Glauber dynamics of a lattice gas on the martini lattice

Every site of the martini lattice, a honeycomb with every second site replaced by a triangle (each triangle site has 2 triangle bonds and 1 linking bond; each lone site has 3 linking bonds) has a particle (●) or none (○). A configuration's weight has a factor 1/4 per bond with both ends occupied, 1/3 per particle on triangle sites and 3 per particle on lone sites. At rate 1 each site is redrawn given the rest. Bound the generator's least nonzero decay rate Δ, for all large periodic systems whose sides are multiples of 6 cells.

All bounds and ranges are rounded outwards (lower limits down, upper ones up). The percentage width comes from the printed bounds.

Dobrushin's bound. A one-site difference between two coupled copies heals at rate 1. It spreads to a neighbour no faster than its influence, the total variation by which it changes that neighbour's law. So Δ ≥ 1 − Σ influence. Throughout, outside neighbours are treated as independent, even if shared or adjacent, which only adds cases. A site's law, as one neighbour (the partner) changes, with one row for each value of its odds:
other neighbours | odds ●:○ without the partner | P(●) if the partner is ●, ○ | influence
triangle site, triangle bond:
triangle ●, linking ● | 1:48 | 1/193, 1/49 | 144/9457
triangle ●, linking ○ | 1:12 | 1/49, 1/13 | 36/637
triangle ○, linking ○ | 1:3 | 1/13, 1/4 | 9/52
triangle site, linking bond:
triangle ●● | 1:48 | 1/193, 1/49 | 144/9457
triangle ●○ | 1:12 | 1/49, 1/13 | 36/637
triangle ○○ | 1:3 | 1/13, 1/4 | 9/52
lone site, linking bond:
linking ●● | 3:16 | 3/67, 3/19 | 144/1273
linking ●○ | 3:4 | 3/19, 3/7 | 36/133
linking ○○ | 3:1 | 3/7, 3/4 | 9/28
Here weighting triangle and lone sites 6:5 multiplies each term by the neighbour's weight over the site's, and 1 − max(2·9/52 + (5/6)·9/28, (18/5)·9/52) gives Δ ≥ 49/130.

Pairs. Minus the generator is a sum H of projectors hₓ = 1 − (conditional average over site x), which commute unless adjacent, so H² ≥ H + Σ{h,h′} over bonds. Also {h,h′} ≥ −c(th + h′/t) for any t > 0, with c the two sites' maximal correlation given the rest. The largest distinct values:
bond | their odds without each other | joint weights | c²
triangle | 1:48, 1:3 | [[1,12], [192,576]] | 1728²/(13·768·193·588) = 0.00264
triangle | 1:12, 1:12 | [[1,48], [48,576]] | 1728²/(49·624·49·624) = 0.00319
triangle | 1:12, 1:3 | [[1,12], [48,144]] | 432²/(13·192·49·156) = 81/8281
triangle | 1:3, 1:3 | [[1,12], [12,36]] | 108²/(13·48·13·48) = 81/2704
linking | 1:12, 3:1 | [[3,4], [144,48]] | 432²/(7·192·147·52) = 81/4459
linking | 1:3, 3:16 | [[3,64], [36,192]] | 1728²/(67·228·39·256) = 0.0196
linking | 1:3, 3:4 | [[3,16], [36,48]] | 432²/(19·84·39·64) = 81/1729
linking | 1:3, 3:1 | [[3,4], [36,12]] | 108²/(7·48·39·16) = 81/1456
So c ≤ 9/52 on triangle bonds and 0.2359 on linking bonds. Then weighting triangle and lone sites 6:7 multiplies each term by the neighbour's weight over the site's, and 1 − max(2·9/52 + (7/6)·0.2359, (18/7)·0.2359) gives Δ ≥ 0.378.

The coefficient of h may depend on the other sites, which h leaves alone. An exact check shows {h,h′} + ah + a′h′ ≥ 0 with these a, listed by the site's odds without its partner, for partner ●, ○:
triangle site, triangle bond: 1:48 → 0.23, 0.02; 1:12 → 0.26, 0.06; 1:3 → 0.42, 0.15
lone site, linking bond: 3:16 → 0.18, 0.1; 3:4 → 0.22, 0.18; 3:1 → 0.18, 0.18
triangle site, linking bond: 1:48 → 0.07, 0.02; 1:12 → 0.26, 0.06; 1:3 → 0.43, 0.23
Over its bonds, a site's a add up, for example, to 0.02 + 0.26 + 0.26 = 0.54 amid triangle ●○, linking ● (triangle); 0.06 + 0.42 + 0.06 = 0.54 amid triangle ●○, linking ○ (triangle); 2·0.06 + 0.43 = 0.55 amid triangle ○○, linking ● (triangle); 2·0.15 + 0.23 = 0.53 amid triangle ○○, linking ○ (triangle); 0.1 + 2·0.22 = 0.54 amid linking ●●○ (lone); 2·0.18 + 0.18 = 0.54 amid linking ●○○ (lone); 3·0.18 = 0.54 amid linking ○○○ (lone). The largest possible sum is 0.55, so Δ ≥ 0.45.

Clusters. A semidefinite program shares the products in H² among the bonds and the connected sets of k sites, so that each set's Σb{h,h′} + Σah is ≥ 0 for every boundary. Then Δ ≥ 1 − Σa, summed over the sets that contain a site.
k | shapes | boundary cases | Δ ≥ (each a constant) | Δ ≥ (each a depends on the neighbours) | unknowns in the latter | seconds
2 | 2 | 15 | 0.383 | 0.475 | 18 | 0.03
3 | 3 | 49 | 0.510 | 0.547 | 62 | 0.1
4 | 4 | 91 | 0.553 | 0.563 | 106 | 0.8
5 | 5 | 195 | 0.559 | 0.570 | 184 | 11
Without the positive products of non-neighbours, k = 5 gives 0.552.

Upper bound. Δ ≤ ⟨H²⟩/⟨H⟩ for any test function. Take Σεₓuₓ, with u = 1, 0 on ●, ○ and ε having phases in multiples of π/3 whose differences have mean cosine −1/2 on triangle bonds and −1 on linking bonds (averaging over the pattern's symmetric images gives every such bond that mean). With dₓ = hₓuₓ, the ratio is 1 + 2Σ_bonds Re(ε*ε′)⟨dd′⟩/Σ_sites |ε|²⟨d²⟩. Each average lies between its extremes over all boundary conditions of a surrounding patch:
patch | ⟨d²⟩ triangle | ⟨d²⟩ lone | ⟨dd′⟩ triangle | ⟨dd′⟩ linking | Δ ≤
6 sites (0.02 s) | 0.078 to 0.133 | 0.193 to 0.2 | 0.0068 to 0.0192 | 0.0248 to 0.0315 | 0.718
10 sites (0.02 s) | 0.0838 to 0.0992 | 0.198 to 0.2 | 0.00703 to 0.00932 | 0.0259 to 0.0296 | 0.646
14 sites (0.04 s) | 0.0897 to 0.0983 | 0.1981 to 0.199 | 0.00752 to 0.00923 | 0.0274 to 0.0296 | 0.622
20 sites (1 s) | 0.0947 to 0.0976 | 0.1984 to 0.1989 | 0.00868 to 0.00913 | 0.0289 to 0.0296 | 0.595
Per cell, the last is 1 + (−3·0.00868 − 6·0.0289)/(3·0.0976 + 0.1989). So 0.570 ≤ Δ ≤ 0.595, a width of 4.2% of the upper bound.